Temple and Schur bounds for V₆ as an offset stack of two triangles

All 6 sites are V⁴⁺ (s = 1/2). H = Σ J Sᵢ·Sⱼ over 9 bonds (model values, cm⁻¹):
J = 200 on 1–2, 2–3, 4–5
J = 170 on 5–6
J = 70 on 3–5
J = 60 on 2–4
J = 50 on 3–4
J = 20 on 1–3, 4–6
Bound E(S), the lowest energy of total spin S, and find the ground state's spin.

Bounds are rounded outwards (lower ones down, upper ones up), and the squared elements w and the terms of Schur's sum are rounded up. Errors and differences come from the printed numbers.

With S(…) summing spins, H is H₀ = 20 S₁·S₃ + 200 S(1,3)·S₂ + 20 S₄·S₆ + 170 S(4,6)·S₅ plus V = 60 S₂·S₄ + 50 S₃·S₄ + 70 S₃·S₅ + 30 S₄·S₅. If S(1,3), S(1,2,3), S(4,6) and S(4,5,6) have spins a, b, c and d, H₀ has Kambe's levels ε = −90 a(a+1) + 100 b(b+1) − 75 c(c+1) + 85 d(d+1) − 168.75. Piece by piece,
  15 S(3,4,5)² ≥ 15×(1/2)×(3/2) = 11.25
  20 S₄·S(2,3) ≥ −20×(1/2)×(1 + 1) = −20
  40 S₂·S₄ ≥ −40×(1/2)×(1/2 + 1) = −30
  40 S₃·S₅ ≥ −40×(1/2)×(1/2 + 1) = −30
Pairs in several pieces get their full J: 40 + 20 = 60 on 2–4; 30 + 20 = 50 on 3–4; 40 + 30 = 70 on 3–5. Subtract the squares' s(s+1) terms, 45×0.75 = 33.75. So V ≥ 11.25 − 20 − 30 − 30 − 33.75 = −102.5.

By Weyl, a sector's nth level is at least its nth ε − 102.5; ρ is this bound for n = 2. Its first Kambe state has ⟨H⟩ = η ≥ E, where each bond of V adds J × projection factors × the dot product of the groups it joins. V's squared elements w to other states follow from 6j symbols, and only nonzero ones are listed. Temple gives E ≥ η − Σw/(ρ − η) if η < ρ. The Schur complement gives E ≥ L if L < ρ and Σ w/(ε − 102.5 − L) ≤ η − L.

S = 1, 9 multiplets: (a, b, c, d) = (1, 1/2, 1, 1/2) at ε = −360, (1, 1/2, 0, 1/2) at −210, (0, 1/2, 1, 1/2) at −180, (1, 1/2, 1, 3/2) at −105, …
  η = −360 + 60×(−1/3)×(2/3)×(1/4) + 50×(2/3)×(2/3)×(1/4) + 70×(2/3)×(−1/3)×(1/4) + 30×(1/2)×(−1) = −1130/3, between −376.6667 and −376.6666, and ρ = −312.5.
  To (1, 1/2, 0, 1/2) at −210: w = (60 − 2×50 − 9×30)²×1/432 < 222.46
  To (0, 1/2, 1, 1/2) at −180: w = (2×50 − 70)²×1/432 < 2.0834
  To (1, 1/2, 1, 3/2) at −105: w = (60 − 2×50 + 4×70)²×1/162 < 355.56
  To (1, 3/2, 1, 1/2) at −60: w = (4×60 − 2×50 + 70)²×1/162 < 272.23
  To (0, 1/2, 0, 1/2) at −30: w = 50²×1/144 < 17.362
  To (0, 1/2, 1, 3/2) at 75: w = (50 − 2×70)²×1/54 = 150
  To (1, 3/2, 0, 1/2) at 90: w = (2×60 − 50)²×1/54 < 90.741
  To (1, 3/2, 1, 3/2) at 195: w = (2×60 − 50 + 2×70)²×5/648 < 340.28
  Temple: E ≥ −376.6667 − 1450.7164/64.1666 ≥ −399.28.
  Schur: L = −384.47 works, as 222.46/71.97 + 2.0834/101.97 + 355.56/176.97 + 272.23/221.97 + 17.362/251.97 + 150/356.97 + 90.741/371.97 + 340.28/476.97 ≤ 3.0911 + 0.0205 + 2.0092 + 1.2265 + 0.069 + 0.4203 + 0.244 + 0.7135 = 7.7941 ≤ 7.8033.

S = 0, 5 multiplets: (a, b, c, d) = (1, 1/2, 1, 1/2) at ε = −360, (1, 1/2, 0, 1/2) at −210, (0, 1/2, 1, 1/2) at −180, (0, 1/2, 0, 1/2) at −30, …
  η = −360 + 60×(−1/3)×(2/3)×(−3/4) + 50×(2/3)×(2/3)×(−3/4) + 70×(2/3)×(−1/3)×(−3/4) + 30×(1/2)×(−1) = −370, and ρ = −312.5.
  To (1, 1/2, 0, 1/2) at −210: w = (60 − 2×50 + 3×30)²×1/48 < 52.09
  To (0, 1/2, 1, 1/2) at −180: w = (2×50 − 70)²×1/48 = 18.75
  To (0, 1/2, 0, 1/2) at −30: w = 50²×1/16 = 156.25
  To (1, 3/2, 1, 3/2) at 195: w = (2×60 − 50 + 2×70)²×1/72 = 612.5
  Temple: E ≥ −370 − 839.59/57.5 ≥ −384.61.
  Schur: L = −373.04 works, as 52.09/60.54 + 18.75/90.54 + 156.25/240.54 + 612.5/465.54 ≤ 0.861 + 0.208 + 0.65 + 1.316 = 3.035 ≤ 3.04.

Diagonalization certifies −381.595 ≤ E(1) ≤ −381.594. Errors from that upper end, relative to η − E ≈ −376.6666 + 381.594 = 4.9274, with Schur and Ritz keeping the lowest Kambe states exactly:
  Weyl: ≥ −462.5 (1642%)
  Temple: ≥ −399.28 (359%)
  1 state: ≥ −384.47 (58%), ≤ −376.6666 (100%)
  2 states: ≥ −382.47 (18%), ≤ −377.90 (75%)
  3 states: ≥ −382.45 (17%), ≤ −377.91 (75%)
  5 states: ≥ −381.74 (3.0%), ≤ −380.03 (32%)
  8 states: ≥ −381.691 (2.0%), ≤ −380.77 (17%)
Second-order perturbation theory, −376.6666 − 222.46/150 − 2.0834/180 − 355.56/255 − 272.23/300 − 17.362/330 − 150/435 − 90.741/450 − 340.28/555 ≈ −381.675, is too low by 1.6% of η − E.

For other spins Weyl gives E(2) ≥ −207.5 from (1, 1/2, 1, 3/2), E(3) ≥ 92.5 from (1, 3/2, 1, 3/2). So S = 1 is lowest, by between −373.04 + 381.594 = 8.554 and −370 + 381.595 = 11.595 cm⁻¹.